Stark shift of N-methylformamide at 120 kV/cm

Treat N-methylformamide (SMILES CNC=O), with the dihedral O–C–N–C near 0°, as a rigid rotor with principal axes a, b and c, ignoring nuclear spin and any torsion or inversion (whose tunnelling can average away a component of a real dipole). Its calculated dipole (B3LYP/def2-SVPD) is 3.18 D along the a axis and 2.44 D along the b axis. With no angular momentum about the field, a state is a function of the field's direction n = (x, y, z) in the frame (a, b, c). In GHz, with its rounded rotational constants, a coupling of 0.5034 per D·kV/cm and L = −i n×∇ on the unit sphere,

H = 20 L_x² + 6.07 L_y² + 4.8 L_z² − 192x − 147y.

Bound its lowest eigenvalue E, and how well 120 kV/cm orients the dipole. All claims are about this model, not about experiment.

Bounds, including derived ones and any figure marked "at least", are rounded outwards (lower ones down, upper ones up), and the field term's minimum is rounded down. Gaps and percentages come from the printed bounds.

The field term alone gives E ≥ −241.812. To use the kinetic energy, take Barta's bound E ≥ min Hψ/ψ with ψ = exp(k·n). The linear part of this local energy is (10.87k_x − 192)x + (24.8k_y − 147)y, when k_z = 0, and the rest is −20(n×k)_x² − 6.07(n×k)_y² − 4.8(n×k)_z². Cancelling the linear part, with k ≈ (17.7, 5.93, 0), proves E ≥ −2597, worse than before. The better choice k = (2.8, 1.7, 0) has

Hψ/ψ ≈ −161.564x − 104.84y − 13.872x² + 45.696xy − 37.632y² − 105.389z².

Add 105.39(x² + y² + z² − 1), which is zero, and complete the squares:

91.52(x + 0.2497y − 0.8827)² + 62.05(y − 0.5197)² + 0.0012z² − 193.458.

Done in exact fractions, this gives E ≥ −193.46.

From above, k = (3.5, 2.1, 0) has |⟨n⟩| = coth 2|k| − 1/(2|k|) = 0.8775012, with |k| = 4.081666, and energy (0.8775012/4.081666)(5.435·3.5² + 12.4·2.1² − 192·3.5 − 147·2.1). Hence E ≤ −184.76.

For a convergent ladder, keep the spherical harmonics up to J, and within the rest replace the field term by its minimum, about −241.812. That lowers H and leaves only shell J + 1 coupled; higher shells lie above 4.8(J + 2)(J + 3) − 241.812. At J = 0 the coupled levels solve E = −192²/[3(−230.9 − E)] − 147²/[3(−217.0 − E)], the rest of shell 1 lies at −215.7, and the bound is the least of all these.

J | lower | Ritz (upper) | gap/|E| | time
0 | −293 | 0 | 158% | 5 ms
1 | −272 | −131 | 76% | 6 ms
2 | −240 | −170 | 38% | 6 ms
3 | −204 | −182 | 12% | 6 ms
4 | −186.8 | −184.7 | 1.1% | 7 ms
5 | −185.39 | −185.24 | 0.081% | 8 ms
6 | −185.3089 | −185.3008 | 0.0044% | 10 ms
7 | −185.30508 | −185.30470 | 0.00021% | 20 ms
8 | −185.30493 | −185.30490 | 1.6×10⁻⁵% | 20 ms

So the exponentials miss E by 4.4% from below and 0.29% from above, and the ladder passes them at J = 4 and J = 5. Second-order perturbation theory, −(192²/10.87 + 147²/24.8)/3 = −1421, is too low by at least 1200. Harmonic libration about the field, with quanta 48.18 and 73.66, gives half their sum less 241.812, or −180.9, too high by at least 4.4. Taken alone, the dipole along a gives [−149.11, −149.10] and the dipole along b gives [−94.597, −94.596]; their sum is too low by at least 58.

E is concave in the field, and its slope against the relative field is −√(192² + 147²)⟨cos⟩, for the angle between dipole and field. At 118.8 and 121.2 kV/cm it is at least −183.193 and −187.4185, against at most −185.3049 midway. So (−183.193 + 185.3049)/0.01 ≤ √(192² + 147²)⟨cos⟩ ≤ (−185.3049 + 187.4185)/0.01, and for N-methylformamide ⟨cos⟩ lies in [0.87336, 0.87407]. The last Ritz state has ⟨n⟩ = (0.744, 0.465, 0), uncertified, for a dipole along (0.794, 0.608, 0). The next eigenvalue of this H, 10.87 above E without a field, lies in [−132.6499, −132.6494] by the last row's matrices, which is 52.6550 to 52.6556 above it.

Gaps and ratios use the printed bounds unless stated. Intermediate decimals and uncertified values are each rounded from full precision. The comparisons with E use the table's best bounds, which are tighter than the worked exponentials'.